Weighted clusters for the spin-1/2 J–Q model on the square-kagome lattice with centred triangles, J = (1, 1, 1, 1), Q = 2

Spins 1/2 sit on the infinite square-kagome lattice with centred triangles. Its 2D cell has ten sites (A1, A2, B1 to B4, C1 to C4), and B3(0,−1) is B3 shifted by (0,−1) cells. Each cell's 24 bonds form four symmetry classes:
class 1, J₁ = 1: A1–B1, A1–B2, A1–B3(0,−1), A1–B4(0,−1), A2–B1(1,0), A2–B2, A2–B3, A2–B4(1,0) (making a connected net)
class 2, J₂ = 1: B1–B2, B1–B4, B2–B3, B3–B4 (making squares)
class 3, J₃ = 1: A1–C1, A1–C2(0,−1), A2–C3(1,0), A2–C4 (spokes, making three-site paths)
class 4, J₄ = 1: B1–C1, B1–C3, B2–C1, B2–C4, B3–C2, B3–C4, B4–C2, B4–C3 (spokes, making octagons)
H = Σ J Sᵢ·Sⱼ − Q Σ R counts each bond once, with Q = 2 and ħ = 1. Each cell has a term R on the ring B1–B2–B3–B4. On a ring 1–2–3–4, R = Π₁₂Π₃₄ + Π₁₄Π₂₃, with the singlet projector Πᵢⱼ = 1/4 − Sᵢ·Sⱼ. Bound the ground-state energy per site, e.

Bounds are rounded outwards (lower ones down, upper ones up), and a tiny safety margin can shift even round values. Gaps and percentages come from the printed numbers.

Let c₁, c₂, c₃, c₄ be the means of ⟨S·S⟩ over each class and r that of ⟨R⟩ over the rings. Then e = 0.8 c₁ + 0.4 c₂ + 0.4 c₃ + 0.8 c₄ − 0.2 r. One bond has S·S = −3/4, 1/4 at total spin 0, 1, with levels −0.75, 0.25. R lies between 0 and 3/2. Term by term, e ≥ −(12/5) × 0.75 − (1/10) × 3 = −2.1000.

Any state bounds e from above. These repeat a unit along the given cell vectors, perhaps with commuting or disjoint gates on top, so that interval arithmetic can evaluate them on the infinite lattice.
optimized unit | repeated by | e ≤
ten unentangled spins | (1,0) (0,1) | −0.3 + 10⁻⁶
two 10-site clusters | (1,1) (1,−1) | −0.6668
two 10-site clusters joined by four 4-site gates | (1,1) (1,−1) | −0.7046

For Anderson's cluster bound, spread one cell's total couplings, 8 for c₁, 4 for c₂, 4 for c₃, 8 for c₄ and −2 for r, over the matching terms in a cluster, to make an operator W. Averaged over its symmetry copies, ⟨W⟩ = 10e in the ground state, so e ≥ λ/10 for its lowest eigenvalue λ. The weights can be tuned, and other terms added with weights that cancel over equivalent places, since neither changes that average. These are five of 37 clusters tried with tuned weights, each the best trade-off of bound and simplicity in its size range, except III, picked as a weaker contrast:
I, C1 with its three neighbours and four further sites: C1, A1, C2(0,−1), B1, B2, B3, B4, C2
II, a triangle with six of its seven neighbours and one further site: A1, B1, C1, B2, C3, B4, A2(−1,0), C2(0,−1), B4(0,−1), B3
III, a class-2 square with its eight neighbours: B1, B2, B3, B4, C1, C2, C3, C4, A1, A2, A1(0,1), A2(−1,0)
IV, a triangle with its seven neighbours and three further sites: B1, B2, C1, A1, B3, B4, C2, C3, C4, A2, A2(−1,0), C3(1,0), C4(−1,0)
V, a class-2 square with its eight neighbours and four further sites: B1, B2, B3, B4, C1, C2, C3, C4, A1, A2, A1(0,1), A2(−1,0), C1(0,1), C2(0,−1), C3(1,0), C4(−1,0)

The table has certified lower bounds on e, with the number of free weights in brackets. The gap is from a row's best bound to the best trial state's energy, relative to 0.6796, that state's depth below the infinite-temperature energy −0.025.
cluster | sites | bonds by class | equal weights | tuned weights | added pair terms | added four-site terms | gap | seconds
I | 8 | 2+4+2+4 | −0.8371 | −0.7518 (4) | −0.7518 (5) | −0.7289 (14) | 3.6% | 0.3
II | 10 | 5+4+3+5 | −0.8211 | −0.7157 (13) | −0.7156 (24) | not run | 1.6% | 0.5
III | 12 | 8+4+4+8 | −0.8001 | none free | none free | none free | 14% | 0.1
IV | 13 | 6+4+5+8 | −0.7298 | −0.7117 (9) | −0.7112 (22) | not run | 0.97% | 2
V | 16 | 8+4+8+8 | −0.7115 | −0.7092 (1) | none free | not run | 0.68% | 14
On V, tuned weights close 33% of the gap from −0.7115 and added pair terms none. The 10 sites of II beat the 12 of III by 0.0845.

Number the sites of IV from 1 to 13. Each row's terms share its weight evenly.
for | terms | equal weight | mean in a ground state of that W | tuned weight
c₁ | 1–4, 2–4 | 8/3 | −0.010 | 2.46
c₁ | 1–11, 2–10 | 8/3 | −0.020 | 2.78
c₁ | 5–10, 6–11 | 8/3 | −0.020 | 2.76
c₂ | 1–2 | 1 | −0.506 | 1.02
c₂ | 1–6, 2–5 | 2 | −0.466 | 2.06
c₂ | 5–6 | 1 | −0.505 | 0.92
c₃ | 3–4 | 0.8 | −0.749 | 0.16
c₃ | 8–11, 9–10 | 1.6 | −0.415 | 2.1
c₃ | 10–12, 11–13 | 1.6 | −0.564 | 1.74
c₄ | 1–3, 2–3 | 2 | 0.010 | 2.65
c₄ | 1–8, 2–9 | 2 | −0.024 | 2.46
c₄ | 5–7, 6–7 | 2 | −0.028 | 0.45
c₄ | 5–9, 6–8 | 2 | −0.025 | 2.44
r | 1–2–5–6 | −2 | 1.459 | −2
Equal weights let c₃ be −0.749 on 3–4 but −0.415 on the equivalent 8–11. Tuning gives these two terms the weights 0.16 and 1.1, and both means become −0.494 in a mixture of the tuned W's lowest states. For total Sᶻ = 1/2, 3/2, 5/2, 7/2, 9/2, W's lowest levels are −7.1168, −7.1045, −7.0580, −5.7111, −4.1995, and no other sector goes below the least of them. With these rounded weights, interval Cholesky factorization proves W ≥ −7.1169, so e ≥ −0.7117.

That optimum still tells apart operators that the lattice makes equivalent. Added terms equalize the set below, the best of up to four tried, using three of the 13 further free weights.
added terms | mean beforehand | weight
S·S on 1–7, 2–7 | 0.021 | 1.137
S·S on 1–9, 2–8 | 0.019 | −1.042
S·S on 3–5, 3–6 | 0.021 | 0.934
S·S on 5–8, 6–9 | 0.019 | −1.029
The 14 earlier weights are now 2.23, 2.904, 2.866, 1.012, 2.09, 0.898, 0.133, 2.125, 1.742, 3.207, 1.744, 1.325, 1.724, −2. With this rounding, W ≥ −7.1140, so e ≥ −0.7114, a gain of 0.0003. The table's −0.7112 comes from a separate certificate, with all 22 free weights tuned to seven decimals.

The best lower bound is the table's entry for V with tuned weights, whose certificate isn't printed. So −0.7092 ≤ e ≤ −0.7046, which is 0.4046 to 0.4092 below the unentangled state's −0.3. Diagonalizing 20 sites with periods (1,1) (1,−1) gives an uncertified −0.7083.
uncertified mean | optimum of cluster V | best trial state | difference × coefficient in e
c₁ | −0.0062 | 0.0004 | 0.0053
c₂ | −0.4876 | −0.4952 | −0.0030
c₃ | −0.4966 | −0.4983 | −0.0007
c₄ | −0.0220 | −0.0131 | 0.0071
r | 1.4645 | 1.4856 | −0.0042
The last column adds up to 0.0045, which differs from cluster V's gap of 0.0046 owing to rounding.

Retuning cluster IV, without added terms, at other values of Q gives these bounds, beside some of its uncertified means:
Q | e ≥ | r
0.5 | −0.5131 | 0.99
1 | −0.5704 | 1.32
1.5 | −0.6397 | 1.42
2.5 | −0.7847 | 1.47
3 | −0.8584 | 1.48
4 | −1.0066 | 1.49
Used as a trial state at another Q, the original ground state has energy e + (−0.1 r)(Q − 2), which can't be below that row's bound. Since e ≤ −0.7046, Q = 1 gives r ≥ (−0.5704 + 0.7046)/0.1 ≥ 1.342.